Delsarte–Yudin bounds for 138 particles on the sphere S⁴ with the long-range repulsion −r

N = 138 classical particles lie on the unit sphere in ℝ⁵, and r is the chord between two. The energy E sums −r over all 9453 pairs, and E₀ is its minimum.

Bounds are rounded outwards (lower ones down, upper ones up). Gaps come from the printed bounds, and shares of the gap are rounded so that they add up.

With t = x·y = 1 − r²/2, a pair has f(t) = −(2 − 2t)^(1/2). The zonal polynomials of S⁴ are P₁ = t, P₂ = (5t² − 1)/4, P₃ = (7t³ − 3t)/4, P₄ = (21t⁴ − 14t² + 1)/8, P₅ = (33t⁵ − 30t³ + 5t)/8, P₆ = (429t⁶ − 495t⁴ + 135t² − 5)/64, … By the addition theorem, each structure factor S_k = 1 + (1/69) Σ_pairs P_k(t) is a sum of squares. For h = Σ c_k P_k,
E = 9522 c₀ − 69 h(1) + Σ_pairs (f − h) + 69 Σ_(k≥1) c_k S_k,
so E₀ ≥ 9522 c₀ − 69 h(1) if h ≤ f and c₁, c₂, … ≥ 0.

Where should h touch f? The uniform moments are ⟨t^j⟩ = 0, 1/5, 0, 3/35, 0, 1/21, 0, 1/33, 0, … If S₁ to S_m vanished, a particle's 137 partners would have Σ t^j = 138⟨t^j⟩ − 1 = −1, 133/5, −1, 379/35, −1, 39/7, −1, 35/11, −1, … up to j = m. Rule m, the Gauss or Radau quadrature for these sums, puts w partners at each root t of a polynomial. As f's derivatives are nonnegative, its Hermite interpolant there is an h ≤ f. Each has c_k ≥ 0, and proves E₀ ≥ 69 Σ w f. The last column is the rule's own 1 + Σ w P_(m+1)(t), which no real configuration can make negative. All entries are calculated from the unrounded t and w.
m | polynomial | t (w) | f(t) | lower bound | S_(m+1)
1 | 137t + 1 | −0.007 (137) | −1.419 | −13418 | −33
2 | (t + 1)(85t − 16) | −1 (22.54), 0.188 (114.46) | −2.000, −1.274 | −13174 | −36
3 | 165t² + 5t − 32 | −0.456 (67.28), 0.425 (69.72) | −1.706, −1.072 | −13078.1 | −15
4 | (t + 1)(112t² − 27t − 16) | −1 (6.62), −0.276 (77.91), 0.517 (52.47) | −2.000, −1.598, −0.9826 | −13059.6 | −16
5 | 413t³ + 35t² − 167t − 5 | −0.665 (30.46), −0.030 (71.49), 0.610 (35.05) | −1.825, −1.435, −0.8828 | −13049.76 | −7.5
6 | (t + 1)(567t³ − 119t² − 189t + 17) | −1 (2.53), −0.528 (42.11), 0.087 (64.47), 0.651 (27.89) | −2.000, −1.748, −1.351, −0.8353 | −13047.23 | −7.0
7 | 462t⁴ + 105t³ − 273t² − 35t + 17 | −0.782 (14.13), −0.335 (47.78), 0.206 (52.91), 0.684 (22.17) | −1.888, −1.634, −1.260, −0.7952 | −13046.019 | −2.6
8 | (t + 1)(561t⁴ + 6t³ − 306t² − 2t + 17) | −1 (0.97), −0.697 (20.14), −0.254 (47.49), 0.247 (47.84), 0.693 (20.56) | −2.000, −1.842, −1.584, −1.227, −0.7837 | −13045.810 | 0.22
At m = 9, 1089t⁵ + 1155t⁴ − 570t³ − 630t² + 25t + 35 has a root outside (−1, 1). Rule 8 has S₁₀ = 8.2, S₁₁ = −0.21, S₁₂ = −2.4, S₁₃ = 0.13, S₁₄ = 2.5.

For an explicit h of degree 5, round the nodes to −0.7, −0.7, 0, 0, 0.6, 0.6 (doubled where h is tangent). Calculated unrounded and shown to 6 decimals, f's divided differences are
order 0: −1.843909, −1.843909, −1.414214, −1.414214, −0.894427, −0.894427
order 1: 0.542326, 0.61385, 0.707107, 0.866311, 1.118034
order 2: 0.102178, 0.133223, 0.26534, 0.419539
order 3: 0.044351, 0.101628, 0.256999
order 4: 0.044059, 0.119516
order 5: 0.058044
h = −1.843909 + 0.542326(t + 0.7) + 0.102178(t + 0.7)² + 0.044351(t + 0.7)²t + 0.044059(t + 0.7)²t² + 0.058044(t + 0.7)²t²(t − 0.6)
= −1.414214 + 0.707107t + 0.168793t² + 0.085719t³ + 0.090494t⁴ + 0.058044t⁵
= −1.372698 + 0.757663 P₁ + 0.183298 P₂ + 0.079135 P₃ + 0.034474 P₄ + 0.014071 P₅.
Here f − h = (t + 0.7)²t²(t − 0.6)² f⁽⁶⁾(ξ)/720 ≥ 0, h(1) = −0.304057 and E₀ ≥ −13049.9.

Rule 8 violates S₁₁ ≥ 0. Linear programs go further, with h ≤ f proved in interval arithmetic.
degree | k > 8 held at S_k ≈ 0 | nearest shells t (w) with w ≥ 0.01, uncertified | lower bound | next S_k ≤ −0.002 (k ≤ 26) | seconds
11 | 11 | −0.253 (47.44), 0.247 (47.79), 0.693 (20.54) | −13045.810 | S₁₂ = −2.6 | 0.04
12 | 12 | −0.137 (29.41), 0.266 (44.01), 0.695 (20.1) | −13045.778 | S₁₃ = −1.3 | 0.04
13 | 11, 12, 13 | −0.052 (23.33), 0.28 (40.77), 0.696 (19.86) | −13045.765 | S₁₄ = −0.80 | 0.05
14 | 11, 12, 13, 14 | −0.007 (21.88), 0.287 (38.66), 0.697 (19.75) | −13045.759 | S₂₁ = −0.20 | 0.05
26 | 11, 12, 13, 14, 21 | −0.003 (21.55), 0.288 (38.5), 0.697 (19.75) | −13045.759 | – | 0.07

The best of 219 numerical descents has, numerically, 70 kinds of site, with t from −0.998 to 0.778. Its verified energy gives −13045.759 ≤ E₀ ≤ −13045.576. Random positions average −12964.11, so the correlation energy (the amount that the upper bound saves) is 81.47. Relative to the correlation energy, the gap is 457% at degree 1, 158% at 2, 40% at 3, 17% at 4, 5.1% at 5, 2.0% at 6, 0.54% at 7, 0.29% at 8, 0.29% at 11, 0.25% at 12, 0.23% at 13, 0.22% at 14 and 0.22% at 26.

Of the remaining gap of 0.183, Σ (f − h) supplies 52.1% (all shares are uncertified, and from unrounded values). Here the trial's pairs are assigned to the relaxed optimum's nearest shell in t:
r | partners, relaxed | partners, trial | share of gap
0.779 | 19.7 | 20.13 | 40.8%
1.194 | 38.5 | 37.38 | 9.9%
1.416 | 21.5 | 25.01 | 0.5%
1.617 | 34.6 | 19.22 | 0.1%
1.673 | 3.75 | 18.51 | 0.1%
1.841 | 15.7 | 10.49 | 0.2%
1.913 | 2.52 | 5.75 | 0.3%
2.000 | 0.67 | 0.51 | 0.2%
The S_k supply 47.9%, with 8.8% from those that the next table leaves out. Forbidding P_k at degree 26 adds the last column to the relative gap. A 0 means zero within the solvers' tolerance.
k | c_k | relaxed S_k | trial S_k | share of gap | loss
1 | 0.760 | 0 | 1.9×10⁻¹¹ | under 0.1% | 4400%
2 | 0.190 | 0 | 5.7×10⁻⁷ | under 0.1% | 370%
6 | 0.0124 | 0 | 0.0085 | 4.0% | 4.3%
7 | 0.00494 | 0 | 0.025 | 4.7% | 1.4%
8 | 0.00125 | 0 | 0.23 | 11.0% | 0.13%
9 | 0 | 1.4 | 2.8 | 0% | 0
10 | 0 | 5.7 | 2.5 | 0% | 0
11 | 0.000302 | 0 | 0.95 | 10.8% | 0.014%
12 | 0.000438 | 0 | 0.52 | 8.6% | 0.061%

No slack term can exceed the gap, so a ground state has every r ≥ 0.06 (by interval bounds on the last f − h; the trial's least is 0.667) and S₁ ≤ 0.183/(69c₁) ≤ 0.0035, or |Σx| ≤ 0.70.